Lehmann's bounds on two ¹A₁ levels of two electrons on charges 3/2, 1 and 1 (equilateral triangle, R = 2.5 bohr)

Two electrons move in the continuum around fixed point charges: X(1), X(2) and X(3) form an equilateral triangle of side R, where R = 2.5. In atomic units Ĥ = h₁ + h₂ + 1/r₁₂, with h = −∇²/2 − (3/2)/r_X(1) − 1/r_X(2) − 1/r_X(3). Energies omit the Coulomb energy among the centres, 1/2.5 + 2·(3/2)/2.5 = 1.6. The point group is C2v, with X(1) at (0, 0, 1.24), X(2) at (0, 1.25, −0.93) and X(3) at (0, −1.25, −0.93). In the sector ¹A₁ (totally symmetric), the levels are E₀ ≤ E₁ ≤ …, with each multiplet counted once. Enclose the lowest few together.

Energy bounds are rounded outwards (lower ones and ρ down, upper ones up), and certified gaps are rounded up. The height above E₀ and its percentage come from the printed bounds.

The states of h below −0.293 are counted by the eigenvalues above 1 of its Birman–Schwinger kernel. Expanding that in 1518 Sturmians, with a bound on the rest, shows that eigenvalue number 30 is at most 0.966, so there are only 29: 12×a₁ + 7×b₂ + 7×b₁ + 3×a₂. Gaussian orbitals |i⟩ approximate those, and 5×a₁ + 3×b₂ + 2×b₁ + a₂ more allow for correlation. Bounds on their residuals prove h ≥ Σ eᵢ|i⟩⟨i| − 0.293(1 − P), where P projects on all 40. These are the main ones used below, with their radius about the centre of charge, their mean inverse distance from each kind of centre (which shows where they sit) and their e:

orbital | √⟨r²⟩ | ⟨1/r_X(1)⟩ | ⟨1/r_X(2)⟩ | e
1a₁ | 1.53 | 1.34 | 0.48 | −1.9791
2a₁ | 1.90 | 0.68 | 0.72 | −1.4780
3a₁ | 3.5 | 0.43 | 0.32 | −0.7953
4a₁ | 3.2 | 0.40 | 0.40 | −0.7252
5a₁ | 3.5 | 0.33 | 0.36 | −0.6292
6a₁ | 4.3 | 0.33 | 0.29 | −0.6144

Without repulsion a configuration has its bare energy, the sum of its e. A state with an electron outside P is only known to lie above −1.9791 − 0.293 = −2.2721, a ceiling on every bound from these orbitals. Bazley's projection restores part of the repulsion: by Cauchy–Schwarz, 1/r₁₂ is at least the operator that is (Q r₁₂ Q)⁻¹ on a set Q of configurations and 0 elsewhere, so that replacement lowers every level.

Alone in Q, a configuration is lifted by 1/⟨r₁₂⟩, which is less than its true ⟨1/r₁₂⟩, while the others stay at their bare energies. The lowest few are:

sector | configuration | bare | ⟨r₁₂⟩ | bare + 1/⟨r₁₂⟩ | ⟨1/r₁₂⟩
¹A₁ | (1a₁)² | −1.9791 − 1.9791 = −3.9582 | 1.646 | −3.35 | 0.835
¹A₁ | 1a₁ 2a₁ | −1.9791 − 1.4780 = −3.4571 | 2.095 | −2.98 | 0.679
¹A₁ | (2a₁)² | −1.4780 − 1.4780 = −2.9560 | 2.374 | −2.53 | 0.570
¹A₁ | 1a₁ 3a₁ | −1.9791 − 0.7953 = −2.7744 | 3.246 | −2.47 | 0.428
¹A₁ | 1a₁ 4a₁ | −1.9791 − 0.7252 = −2.7043 | 3.512 | −2.42 | 0.393
¹A₁ | 1a₁ 5a₁ | −1.9791 − 0.6292 = −2.6083 | 3.586 | −2.33 | 0.343
¹A₁ | 1a₁ 6a₁ | −1.9791 − 0.6144 = −2.5935 | 4.125 | −2.35 | 0.317

That projection supplies a ρ ≤ Eₙ. Take the lowest n Ritz functions ψ of K correlated Gaussians, with upper bounds λ and residuals r = (Ĥ − λ)ψ. If their matrix of (Ĥ − x)(Ĥ − ρ) has k negative eigenvalues, then at least k levels lie between x and ρ, so Eₙ₋ₖ > x. That is Lehmann's bound. Even with half its kinetic energy, h is certified to stay above −3.3. So with T the electrons' kinetic energy and any s > 0, Ĥ + c ≥ (T + s)/2 for c = 6.6 + s/2. Dividing the product by Ĥ + c gives a weighted bound, in which (ρ + c)μ takes the place of ‖r‖² when x is near λ, for a certified μ ≥ 2⟨r|(T + s)⁻¹|r⟩. For comparison, "one by one" estimates the gap from applying that to single functions from the top down, each taking as its ρ the better of the result for the level above and Bazley's bound on it.

¹A₁ has 17·18/2 (a₁⊗a₁) + 10·11/2 (b₂⊗b₂) + 9·10/2 (b₁⊗b₁) + 4·5/2 (a₂⊗a₂) = 263 configurations. With Q made from the lowest orbitals:

orbitals | size of Q | E₀ ≥ | E₁ ≥ | E₂ ≥
1 | 1 | −3.4571 | −3.3507 | −2.9560
2 | 3 | −3.3527 | −2.9075 | −2.7744
3 | 4 | −3.3494 | −2.9050 | −2.7744
4 | 5 | −3.3475 | −2.9050 | −2.7744
6 | 10 | −3.3368 | −2.9022 | −2.7043
9 | 21 | −3.3356 | −2.8905 | −2.5935
13 | 34 | −3.3332 | −2.8854 | −2.5109
29 | 140 | −3.3291 | −2.8791 | −2.5072
34 | 199 | −3.3183 | −2.8644 | −2.5009
40 | 263 | −3.3084 | −2.8455 | −2.4932

Take n = 2, ρ = −2.494, s = 2 and c = 7.6. In brackets is each Ritz value's gap to its weighted lower bound, with both rounded outwards:

K | λ₀ | λ₁ | seconds
8 | −3.262 (0.463) | −2.772 (0.805) | 0.7
16 | −3.281 (0.098) | −2.798 (0.317) | 1.4
32 | −3.287 (0.023) | −2.807 (0.067) | 3.4
64 | −3.2884 (0.0029) | −2.808 (0.012) | 8.7
128 | −3.28858 (0.00036) | −2.8091 (0.0013) | 25
256 | −3.288609 (0.000043) | −2.80920 (0.00016) | 85

At K = 256, the certified gaps compare with the estimates from the matrix's diagonal alone:

level | ‖r‖²/(ρ − λ) | unweighted gap | μ(ρ + c)/(ρ − λ) | weighted gap | one by one
E₀ | 0.0355/0.794609 ≈ 0.045 | 0.045 | 6.59×10⁻⁶·5.106/0.794609 ≈ 4.2×10⁻⁵ | 0.000043 | 6.6×10⁻⁵
E₁ | 0.0401/0.31520 ≈ 0.13 | 0.13 | 9.64×10⁻⁶·5.106/0.31520 ≈ 0.00016 | 0.00016 | 0.00016

level | leading configurations (uncertified) | best enclosure | height above E₀
E₀ | (1a₁)² 80%, 1a₁ 2a₁ 14% | [−3.288652, −3.288609] | —
E₁ | 1a₁ 2a₁ 75%, (1a₁)² 12% | [−2.80936, −2.80920] | [0.479249, 0.479452] (±0.021%)